Lower bounds from smaller clusters, for charges (+2, −2, +3, −3) of masses (10, 1.5, 1, 1) in a plane

Four point charges move in a continuous plane, with H = Σ pᵢ²/2mᵢ + Σᵢ<ⱼ qᵢqⱼ/rᵢⱼ and ħ = 1. Particles 1 to 4 have charges +2, −2, +3, −3 and masses 10, 1.5, 1, 1. E is the bottom of the spectrum, at zero total momentum. Labels such as 12 name groups of particles. Bound E by splitting H.

Bounds are rounded outwards (lower ones down, upper ones up). Gaps, and percentages of them, come from the printed numbers.

If H is split into pieces, E is at least the sum of their ground energies. An attraction −g/r with kinetic energy νk²/2, where the momentum k is conjugate to the separation, has the ground energy −2g²/ν. An isolated pair has ν = 1/mᵢ + 1/mⱼ:
attracting pairs | g | ν | energy alone
12 | 4 | 23/30 | −41.74
14 | 6 | 1.1 | −65.45
23 | 6 | 5/3 | −43.2
34 | 9 | 2 | −81

Drop the repulsions (13, 24) and divide each particle's kinetic energy equally among its attractions. Rounded down, the pairs get ν₁₂ = 0.3833; ν₁₄ = 0.55; ν₂₃ = 5/6; ν₃₄ = 1, so E ≥ −2[16/0.3833 + 36/0.55 + 36/(5/6) + 81/1] ≥ −462.80. Better, particle 1 gives 0.49 to 12 and 0.51 to 14; 2 gives 0.59 to 12 and 0.41 to 23; 3 gives 0.39 to 23 and 0.61 to 34; 4 gives 0.61 to 14 and 0.39 to 34. Then ν₁₂ = 0.4423; ν₁₄ = 0.661; ν₂₃ = 0.6633; ν₃₄ = 1, and E ≥ −2[16/0.4423 + 36/0.661 + 36/0.6633 + 81/1] ≥ −451.83.

At zero total momentum p₁ can be eliminated, and any combination Σcₙpₙ with cⱼ − cᵢ = 1 (and c₁ = 0) is conjugate to the separation of i and j. A semidefinite program picks
k₁₂ = p₂ + 0.34p₃ + 0.17p₄, ν₁₂ = 0.545
k₁₄ = 0.17p₂ + 0.41p₃ + p₄, ν₁₄ = 0.817
k₂₃ = −0.41p₂ + 0.59p₃ + 0.15p₄, ν₂₃ = 1.034
k₃₄ = −0.12p₂ − 0.6p₃ + 0.4p₄, ν₃₄ = 1.487
To three decimals, Σνk² is 0.764p₂² + 1.096p₃² + 1.094p₄² + 0.198p₂·p₃ + 0.193p₂·p₄ + 0.202p₃·p₄, and twice the kinetic energy is 0.767p₂² + 1.1p₃² + 1.1p₄² + 0.2p₂·p₃ + 0.2p₂·p₄ + 0.2p₃·p₄. Unrounded, the latter minus the former is positive semidefinite. So E ≥ −2[16/0.545 + 36/0.817 + 36/1.034 + 81/1.487] ≥ −325.42.

A triple can also keep part of a repulsion. Each takes a positive part of the kinetic form, which fixes its three ν (rounded here, with their shares of the isolated values; the rest of each is spent in triples that lack that pair). Its energy is at least inf (hφ)/φ for its Hamiltonian h and any φ > 0 (Barta). Here log φ is a polynomial of 255 terms in compactified distances, and Bernstein expansions verify the infimum. With optimized shares:
124: potential −2.32/r₁₂ − 2.22/r₁₄ + 2.64/r₂₄, with ν₁₂ = 0.3565 (47%), ν₁₄ = 0.3321 (30%), ν₂₄ = 0.2279 (14%). Its pair 12 alone would have −30.20, and the triple is above −31.719.
123: potential −1.68/r₁₂ − 2.28/r₂₃ + 1.62/r₁₃, with ν₁₂ = 0.3433 (45%), ν₂₃ = 0.5762 (35%), ν₁₃ = 0.0870 (7.9%). Its pair 23 alone would have −18.04, and the triple is above −25.542, by a smaller φ of 71 terms.
234: potential −3.72/r₂₃ − 3.24/r₃₄ + 3.36/r₂₄, with ν₂₃ = 0.8831 (53%), ν₃₄ = 0.7016 (35%), ν₂₄ = 0.1371 (8.2%). Its pair 23 alone would have −31.34, and the triple is above −39.081, by a smaller φ of 107 terms.
134: potential −3.78/r₁₄ − 5.76/r₃₄ + 4.38/r₁₃, with ν₁₄ = 0.7164 (65%), ν₃₄ = 1.2253 (61%), ν₁₃ = 0.2131 (19%). Its pair 34 alone would have −54.15, and the triple is above −61.585, by a smaller φ of 107 terms.
So E ≥ −31.719 − 25.542 − 39.081 − 61.585 ≥ −157.93.

From above, 200 correlated Gaussians give E ≤ −132.05, in ball arithmetic. Relative to that energy:
pieces | E ≥ | gap | seconds
pairs, equal shares | −462.80 | 250% | –
pairs, tuned shares | −451.83 | 242% | –
pairs, mixed momenta | −325.42 | 146% | 0.04
triples | −157.93 | 20% | 260
Thus −157.93 ≤ E ≤ −132.05, from the row for triples. Triples close 87% of the gap that pairs leave.

The rest is uncertified. The triples' own trial energies add up to −152.73, so up to about 20% of their gap comes from bounding them, and the rest from the splitting. With the repulsions dropped, the best triples would give about −309. In the Gaussian state the repulsion is 51.8 (13) and 49.1 (24), or 52% of the pairs' gap of 193.37. Each triple's mean in that state exceeds its bound. The last column is the loss, relative to |E|, of the best splitting without that triple and its copies.
triple | mean | excess, over all copies | loss without it
124 | −26.546 | 5.173 | 5.0%
123 | −20.079 | 5.463 | 3.3%
234 | −31.064 | 8.017 | 16%
134 | −54.363 | 7.222 | 28%

The relaxations' optimal ⟨1/r⟩, beside the Gaussian state's:
pairs | coupling | pairs' optimum | triples' optimum | Gaussians
12 | −4 | 29.4 | 18 | 16.2
13 | +6 | dropped | 7.7 | 8.64
14 | −6 | 29.4 | 17 | 15.6
23 | −6 | 23.2 | 13 | 11.3
24 | +6 | dropped | 6.5 | 8.18
34 | −9 | 24.2 | 15 | 15.4